Free energy of the spin-½ XXZ model on the square-centred square–octagon lattice at T = 6

The infinite square-centred square–octagon lattice has sites A to E in each cell (x,y). The bonds are A–B, A–C, A–D, A–E(0,−1), B–C, B–D(−1,0), B–E, C–D, C–E, D–E and their translates, where a bare letter means cell 0. Each site has Pauli matrices X, Y, Z, and H is the sum of −XᵢXⱼ − YᵢYⱼ − 3 ZᵢZⱼ over bonds. Bound f = −T ln tr e^(−H/T) per site.

Bounds are rounded outwards (lower ones down, upper ones up). Gaps and their scale Δ come from the printed numbers, and Δ is rounded up.

Cover the lattice with copies of a tile of N sites. The product of their Gibbs states gives Nf ≤ −T ln tr e^(−H_tile/T) + ⟨cut bonds⟩ (Gibbs–Bogoliubov). For a lower bound, put bonds related by H's symmetries in one class, and divide each coupling in the tile by the share of its class that the tiles keep. H is then the mean of that tiling's symmetric images, and as f is concave in H, Nf is at least the scaled tile's free energy.

The tile 1 = A, 2 = B, 3 = C, 4 = D, 5 = E has these levels, with Sᶻ = ΣZᵢ/2.
Sᶻ = ±1/2: the characteristic polynomial has the factor E³ − 14E² − 32E + 384, and the levels are −5.357, 3 − √17 (×2), 0, 4.990, 3 + √17 (×2), 8, 14, 14.367
Sᶻ = ±3/2: on ↑↑↑↑↓, ↑↑↑↓↑, ↑↑↓↑↑, ↑↓↑↑↑, ↓↑↑↑↑, [−6, −2, −2, −2, 0; −2, −6, −2, 0, −2; −2, −2, 0, −2, −2; −2, 0, −2, −6, −2; 0, −2, −2, −2, −6] gives −5 − √41, −6 (×2), −2, −5 + √41
Sᶻ = ±5/2: −24
With them unrounded, the trace is 2e^(4) + 2e^(1.90) + 4e^(1) + 2e^(0.89) + 2e^(1/3) + … ≈ 152.52, and the cut bonds average zero, so f ≤ −6.0327. It lacks a class of bond, and so gives no lower bound.

These are the bounds from the most compact tiles found, with times that leave out that search.
N | bonds kept | f ≥ | f ≤ | time
5 | 8 of 10 | – | −6.0327 | 0.01 s
10 | 17 of 20 | −6.8198 | −6.1071 | 0.1 s

Now order the sites by y, then x, then letter. Give each a shield, a few earlier sites, and let h be its bonds to earlier sites. By strong subadditivity, f is at least the mean over sites of ⟨h⟩ − T[S(site and shield) − S(shield)]. Each term alone is at least −T ln λmax(R), where R is e^(−h/T) traced over the site.
A has the earlier neighbour E(0,−1), and R = 2.289. Its shield then grows by D(−1,0), E(1,−1), E(−1,0), E(2,−1).
B has the earlier neighbours A, D(−1,0), and R has eigenvalues 2.000, 2.166, 3.146 (×2). Its shield then grows by E(1,−1), E(−1,0), E(2,−1).
C has the earlier neighbours B, A, and R has eigenvalues 2.000, 2.166, 3.146 (×2). Its shield then grows by E(1,−1), E(−1,0), E(2,−1).
D has the earlier neighbours C, A, and R has eigenvalues 2.000, 2.166, 3.146 (×2). Its shield then grows by B, E(1,−1), E(2,−1).
E has the earlier neighbours D, C, B, and R has eigenvalues 2.289 (×4), 2.555 (×2), 4.789 (×2). Its shield then grows by E(−1,0), E(−2,0).
So −(6/5) ln(2.289 × 3.146 × 3.146 × 3.146 × 4.789) gives f ≥ −7.00. The Markov entropy decomposition instead minimizes that mean over density matrices that agree wherever their images under H's symmetries overlap, with shields grown to k sites. Its gap to the best tiling's f ≤ −6.1071 is given relative to Δ = 2.23, the most that the best lower bound lets f lie below −T ln 2.
k | unknown averages | f ≥ | gap/Δ | time
1 | 18 | −6.6043 | 22% | 0.3 s
2 | 20 | −6.5437 | 20% | 0.3 s
3 | 63 | −6.5023 | 18% | 0.4 s
4 | 258 | −6.4084 | 14% | 0.9 s
5 | 1154 | −6.3860 | 13% | 6 s

These are some uncertified averages in the density matrices that attain those bounds, with a dash where none of them holds the sites.
average | k = 1 | k = 2 | k = 5
⟨XX⟩ on A, B | 0.039 | 0.040 | 0.041
⟨ZZ⟩ on A, B | 0.752 | 0.774 | 0.760
⟨XX⟩ on A, C | 0.049 | 0.047 | 0.041
⟨ZZ⟩ on A, C | 0.750 | 0.766 | 0.789
⟨XX⟩ on A, E(0,−1) | 0.047 | 0.033 | 0.054
⟨ZZ⟩ on A, E(0,−1) | 0.708 | 0.662 | 0.561
⟨ZZ⟩ on A, D(−1,0) | 0.922 | 0.663 | 0.508
⟨ZZ⟩ on E(0,−1), D(−1,0) | – | 0.987 | 0.422
⟨ZZ⟩ on D, B | 0.945 | 0.944 | 0.719

For comparison, the high-temperature series −T ln 2 − 11T⁻¹ − (86/5)T⁻² − (115/6)T⁻³ is no bound. It is set beside the bounds on f here.
T | k = 4 ≥ | tiles ≤ | series
24 | −17.126 | −17.058 | −17.125
12 | −9.363 | −9.229 | −9.365
6 | −6.409 | −6.107 | −6.559
3 | −6.006 | −5.361 | −8.367
3/2 | −6.001 | −5.206 | −21.697